13 repelling beads joined by 20 springs

Classical beads a to m move in three dimensions. Each of the springs ab, af, am, bc, cd, cg, cj, de, dm, ef, fg, fj, gh, gl, hi, ij, im, jk, kl, lm has the energy r²/2, and each of the 78 pairs of beads adds 1/r, r being their distance. Springs can cross. Enclose the lowest energy E₀.

Bounds are rounded outwards (lower ones down, upper ones up), the best c down, and energies in other dimensions up. Unless stated otherwise, gaps come from the printed bounds.

For any w > 0, 1/r ≥ m(w) − wr²/2 with m = (3/2)w^(1/3), and equality at w = 1/r³. Giving each pair a weight w leaves Σ m(w) plus a quadratic form in the positions, with the matrix Ω = L − L(w), where L is the springs' graph Laplacian and L(w) that of the weights. So Ω ⪰ 0 proves E₀ ≥ Σ m(w).

Equal weights. The degrees are 3, 2, 4, 3, 2, 4, 4, 2, 3, 4, 2, 3, 4, and det(λ − L) = λ(λ − 1)(λ − 3)(λ² − 8λ + 13)(λ² − 10λ + 23)(λ³ − 9λ² + 23λ − 17)². Its lowest nonzero root, 1, must cover the eigenvalue 13w of L(w), so w = 0.07692 (rounded down) and E₀ ≥ 49.75.

Paths. There are 20, 44, 14 pairs at graph distances D = 1, 2, 3. Try w = c/D³. By Cauchy–Schwarz a pair's r² is at most D times the sum of r² along a shortest path, so it loads each spring there by c/D², shared equally among such paths. The loads, divided by c, are
am cg cj dm fg fj im lm: 1 + 5/4 + 2/9 = 2.4722
af cd gl ij: 1 + 5/4 + (3/2)/9 = 2.4167
bc ef gh jk: 1 + 4/4 + (7/2)/9 = 2.3889
ab de hi kl: 1 + 3/4 + (3/2)/9 = 1.9167
Loads up to 1 keep Ω ⪰ 0, so c ≈ 0.4045. The unrounded c gives m ≈ 1.10933, 0.55467, 0.36978 and E₀ ≥ 51.76. Testing Ω directly allows c = 0.5081, for 55.85.

Free weights. E is convex in the Gram matrix of the beads, so its minimum in 12 dimensions is easy to find, and its unrounded distances give the best w, here rounded down.
pairs | D | r | w | m | r in 3D
ab de hi kl | 1 | 1.270 | 0.488 | 1.1809 | 1.19
af cd gl ij | 1 | 1.437 | 0.337 | 1.0438 | 1.72
am dm im lm | 1 | 1.485 | 0.305 | 1.0097 | 1.43
bc ef gh jk | 1 | 1.422 | 0.347 | 1.0541 | 1.37
cg cj fg fj | 1 | 1.462 | 0.319 | 1.0249 | 1.18–1.59
ac df gi jl | 2 | 1.606 | 0.241 | 0.9335 | 1.27
ad il | 2 | 1.745 | 0.188 | 0.8593 | 1.27
ae bd hl ik | 2 | 2.117 | 0.105 | 0.7077 | 2.23
ag aj ci cl dg dj fi fl | 2 | 2.134 | 0.102 | 0.7008 | 2.09–2.39
ai al di dl | 2 | 2.453 | 0.0677 | 0.6113 | 2.33–2.65
bf ce gk hj | 2 | 2.105 | 0.107 | 0.7121 | 2.19
bg bj ch ck eg ej fh fk | 2 | 2.518 | 0.0626 | 0.5956 | 2.38–2.93
bm em hm km | 2 | 2.305 | 0.0817 | 0.6509 | 2.51
cf gj | 2 | 1.436 | 0.337 | 1.0438 | 1.05
cm fm gm jm | 2 | 1.691 | 0.206 | 0.8859 | 1.84
ah ak bi bl dh dk ei el | 3 | 3.053 | 0.0351 | 0.4911 | 2.98–3.52
be hk | 3 | 2.636 | 0.0545 | 0.5687 | 2.78
bh bk eh ek | 3 | 3.495 | 0.0234 | 0.4290 | 3.21–4.24
Ω has the diagonal 0.926, 0.575, 1.458, 0.926, 0.575, 1.458, 1.458, 0.575, 0.926, 1.458, 0.575, 0.926, 1.629, and exact elimination finds only the positive pivots 0.926, 0.292, 0.469, 0.493, 0.009, 0.02, 0.594, 0.147, 0.02, 0.02, 0.007, 0.007. So E₀ ≥ 60.21. Weights of 14 digits (0.01 s) give 60.26, and with the best of 150 descents in 3D,
60.26 ≤ E₀ ≤ 61.39.

Relative to the upper bound, the gap is 19% with equal weights, 16% with paths, 9.0% with the best c and 1.8% with free weights. The relaxed optimum spans 6 dimensions (numerically), with Σx² = 14.3, 4.50, 4.50, 2.64, 1.52, 1.52 along its principal axes. The trial has Σx² = 17.1, 10.5, 3.98. Of the gap, from unrounded values, 5.0% is the quadratic form Ω, and the tangents lose 95.0%, led by the rows of ac (17.5%), cf (16.2%) and ad (14.1%). The best energies found in 1D (83.56) and in 2D (63.77) obey the same bound.